Bounds on the spin states of two spin-1/2 ions joined by a ligand at 90°

The cluster has four orbitals and six electrons, with model parameters in eV:
- ions A and B: orbital d₁ at ε = −4; U = 8
- ligand L: orbitals x and y at ε = −8; U = 4, J = 0.8
Each atom has Σ εᵢnᵢ + U Σ nᵢ↑nᵢ↓, plus Kanamori's (U − 5J/2)nᵢnⱼ − 2J Sᵢ·Sⱼ + J(c†ᵢ↑c†ᵢ↓cⱼ↓cⱼ↑ + h.c.) for each pair of its orbitals. The hopping −t Σσ (c†ᵢσ cⱼσ + h.c.) has t = 0.57 for A(d₁)–L(x), A(d₁)–L(y) and B(d₁)–L(y); t = −0.57 for B(d₁)–L(x); t = 0.1 for A(d₁)–B(d₁).

E(S) is this finite model's lowest energy with total spin S, measured from −24 eV, the rounded minimum without hopping. Which spin is lowest, and how much of the Hilbert space does a proof need?

Bounds are rounded outwards (lower ones down, upper ones up, after a tiny safety margin that can shift even round values). Differences and percentages come from the printed numbers.

Write n(s) for an atom with n electrons and spin s. The atomic multiplets used below are
- A and B: 0(0) at 0; 1(1/2) at −4; 2(0) at 0
- L: 2(1) at −14.4; 2(0) at −12.8 and −11.2; 3(1/2) at −16; 4(0) at −16

Sort the states of spin S into classes by the multiplet on each atom, merging classes that differ by a symmetry of the bond pattern. If a state's parts have lengths xₖ, then ⟨H⟩ ≥ Σ fₖxₖ² − 2Σ τₖₗxₖxₗ, where fₖ is class k's atomic energy and τₖₗ, for l < k, is the norm of the hopping between two classes. So this comparison matrix's lowest eigenvalue bounds E(S) from below. The matrix has five classes for S = 0 and three classes for S = 1. Hopping within a class lowers f by the amount shown.

class | A L B | f | τ to earlier rows, S = 0 | τ to earlier rows, S = 1 | x² at the bound, S = 0 | true weight
1 | 1(1/2) 4(0) 1(1/2) | 0 | – | – | 0.913 | 0.930
2 | 2(0) 3(1/2) 1(1/2) | 4 | 1.14 to 1, 0.100 within | 1.14 to 1, 0.100 within | 0.082 | 0.069
3 | 2(0) 4(0) 0(0) | 8 | 0.200 to 1, 1.14 to 2 | no such state | 0.004 | 0.0006
4 | 2(0) 2(1) 2(0) | 9.6 | no such state | 1.14 to 2 | – | –
5 | 2(0) 2(0) 2(0) | 11.2 | 1.14 to 2 | no such state | 0.0008 | 0.0007
6 | 2(0) 2(0) 2(0) | 12.8 | 1.14 to 2 | no such state | 0.0006 | <10⁻⁵

With their entries unrounded, the matrices' lowest eigenvalues are at least −0.3553 and −0.3180. Next, keep all states below a cut in f. Alone they give an upper bound. Keeping their coupling to the rest, whose own block is replaced by floors from its comparison matrix, gives a lower bound. For S = 0 the cuts keep 1, 5 and 7 of 10 states. The last row is a verified diagonalization, and the others took 0.04 s in all.

method | E(0) | E(1)
classes by charge alone | ≥ −0.3473 | ≥ −0.3180
classes by multiplet | ≥ −0.3553 | ≥ −0.3180
cut at 1 eV | [−0.356, 0.001] | [−0.318, 0.001]
cut at 6 eV | [−0.3149, −0.3022] | [−0.3111, −0.3022]
cut at 10 eV | [−0.3149, −0.3072] | [−0.3111, −0.3110]
all states | [−0.31483, −0.31482] | [−0.31109, −0.31108]

For S = 0 the multiplet bound misses the last row's upper end by 0.04048 eV, or 13% of |E(0)|, which measures the gain from hopping. Making the true state's couplings between classes all negative changes nothing, so the slack comes from its parts not attaining the norms and floors. Finer classes needn't help: for S = 0, splitting the charge classes by multiplet lowers the bound. The ground state is a singlet, and the triplet is 3.73 to 3.75 meV higher. Given its upper bound, the rows down to the cut at 6 eV already exclude the other spin shown.

With every hopping scaled, the bound by multiplet and a numerical eigenvector give these brackets.

factor | E(0) | E(1) | width/|E(0)|
0.25 | [−0.02102, −0.02055] | [−0.02038, −0.02024] | 2.3%
0.5 | [−0.0858, −0.0814] | [−0.08128, −0.08029] | 5.4%
1.5 | [−0.817, −0.674] | [−0.688, −0.667] | 21%
2 | [−1.455, −1.130] | [−1.161, −1.122] | 29%